12 to 23 fermions held together by anharmonic springs in one dimension

N identical fermions move in the one-dimensional continuum at zero total momentum, with H = Σpᵢ²/2m + Σv(rᵢⱼ) over all pairs and v(r) = r² + r⁴. Units are ħ = m = 1. They have four spin states. Bound the bottom E of the spectrum when these hold 3 + 3 + 3 + 3, 4 + 4 + 4 + 3, 5 + 5 + 5 + 4 or 6 + 6 + 6 + 5 particles.

Bounds are rounded outwards (lower ones down, upper ones up), with each boson energy in the summary rounded up. Gaps come from the printed numbers.

Pairs. At zero total momentum H is the sum over pairs of ap² + v with a = 2/N (Hall–Post), so an even pair is above that operator's lowest even level, and an odd pair above its lowest odd one. Even pairs outnumber odd ones by at most Σ(column − row) over the Young diagram whose columns are the spin populations.
Stars. H is also half the sum, over each choice of a central particle, of the others moving independently around it in ap² + v with a = 1/(N − 1) (Lévy-Leblond). They must fill its levels by Pauli's rule. Let Fₙ be the sum of the lowest n, and F′ₙ the same for particles that must vanish at the centre, which see each odd level twice. A spin state with n particles then contributes [(N − n)Fₙ + nF′ₙ₋₁]/2.
Upper bounds come from determinants of oscillator orbitals, the lowest being exp(−r²/2s). With Q quanta, their internal kinetic energy is (Q + (1/2)(N − 1))/2s, and their potential energy is a sum of Talmi integrals Iₖ, the means of v in the densities r²ᵏ exp(−r²/2s). As v is convex in r², any tangent α + λr² lies below it, and that solvable problem bounds E from the same side (envelope theory).

N = 3 + 3 + 3 + 3. At a = 1/6 the even and odd levels are at least 0.493 and 1.597. The diagram gives 6, so at least 30 of the 66 pairs are odd, and E ≥ 36 × 0.493 + 30 × 1.597 ≥ 65.6. At a = 1/11 the lowest states are at or above 0.351, 1.126, 2.023 and 3.010, so E ≥ 18 F₃ + 6 F′₂ = 18 × 3.500 + 6 × 2.252 ≥ 76.5. The determinant has Q = 12 and ⟨H⟩ = 8.75/s + (963/32)I₀ + (171/8)I₁ + (45/16)I₂ + (15/8)I₃ + (315/32)I₄. At s = 0.121, I₀, I₁, … ≈ 0.1649, 0.5826, 1.117, 1.769, 2.538, so ⟨H⟩ ≈ 72.3 + 48.9 and E ≤ 121.2. The tangent at r = 0.684 has α ≈ −0.2189 and λ ≈ 1.936, so E ≥ 66α + 17.5√(24λ) ≥ 104.8.

N = 4 + 4 + 4 + 3. At a = 2/15 the even and odd levels are at least 0.434 and 1.403. The diagram gives 0, so on average at least 52.5 of the 105 pairs are odd, and E ≥ 52.5 × 0.434 + 52.5 × 1.403 ≥ 96.4. At a = 1/14 the lowest states are at or above 0.307, 0.981, 1.756, 2.607 and 3.519, so E ≥ 16.5 F₄ + 6 F′₃ + 6 F₃ + 1.5 F′₂ = 16.5 × 5.651 + 6 × 4.569 + 6 × 3.044 + 1.5 × 1.962 ≥ 141.8. The determinant has Q = 21 and ⟨H⟩ = 14/s + ⟨V⟩. At s = 0.105, ⟨H⟩ ≈ 133.3 + 88.8 and E ≤ 222.1. The tangent at r = 0.717 has α ≈ −0.2643 and λ ≈ 2.028, so E ≥ 105α + 28√(30λ) ≥ 190.6.

N = 5 + 5 + 5 + 4. At a = 2/19 the even and odd levels are at least 0.381 and 1.224. The diagram gives −9, so at least 90 of the 171 pairs are odd, and E ≥ 81 × 0.381 + 90 × 1.224 ≥ 141.0. At a = 1/18 the lowest states are at or above 0.267, 0.851, 1.517, 2.246, 3.026 and 3.851, so E ≥ 21 F₅ + 7.5 F′₄ + 7.5 F₄ + 2 F′₃ = 21 × 7.907 + 7.5 × 6.194 + 7.5 × 4.881 + 2 × 3.948 ≥ 257.0. The determinant has Q = 36 and ⟨H⟩ = 22.5/s + ⟨V⟩. At s = 0.0908, ⟨H⟩ ≈ 247.80 + 162.84 and E ≤ 410.7. The tangent at r = 0.746 has α ≈ −0.3097 and λ ≈ 2.113, so E ≥ 171α + 45√(38λ) ≥ 350.2.

N = 6 + 6 + 6 + 5. At a = 2/23 the even and odd levels are at least 0.342 and 1.097. The diagram gives −22, so on average at least 137.5 of the 253 pairs are odd, and E ≥ 115.5 × 0.342 + 137.5 × 1.097 ≥ 190.3. At a = 1/22 the lowest states are at or above 0.239, 0.760, 1.351, 1.995, 2.684, 3.412 and 4.174, so E ≥ 25.5 F₆ + 9 F′₅ + 9 F₅ + 2.5 F′₄ = 25.5 × 10.441 + 9 × 8.922 + 9 × 7.029 + 2.5 × 5.510 ≥ 423.5. The determinant has Q = 55 and ⟨H⟩ = 33/s + ⟨V⟩. At s = 0.0806, ⟨H⟩ ≈ 409.43 + 265.85 and E ≤ 675.3. The tangent at r = 0.773 has α ≈ −0.3570 and λ ≈ 2.195, so E ≥ 253α + 66√(46λ) ≥ 572.8.

Summary. The first bound puts every pair in the even level. The gap is between the best lower bound and the upper one, relative to the trial state's kinetic energy.
N | no Pauli rule | parity | stars | envelope | upper bound | gap
3 + 3 + 3 + 3 | 32.5 | 65.6 | 76.5 | 104.8 | 121.2 | 23% (envelope)
4 + 4 + 4 + 3 | 45.5 | 96.4 | 141.8 | 190.6 | 222.1 | 24% (envelope)
5 + 5 + 5 + 4 | 65.1 | 141.0 | 257.0 | 350.2 | 410.7 | 24% (envelope)
6 + 6 + 6 + 5 | 86.5 | 190.3 | 423.5 | 572.8 | 675.3 | 25% (envelope)
Subtracting the energy of a Gaussian state of as many bosons proves that antisymmetry costs at least 104.8 − 32.7 = 72.1 for N = 12, 190.6 − 45.9 = 144.7 for N = 15, 350.2 − 65.4 = 284.8 for N = 19 and 572.8 − 87.0 = 485.8 for N = 23.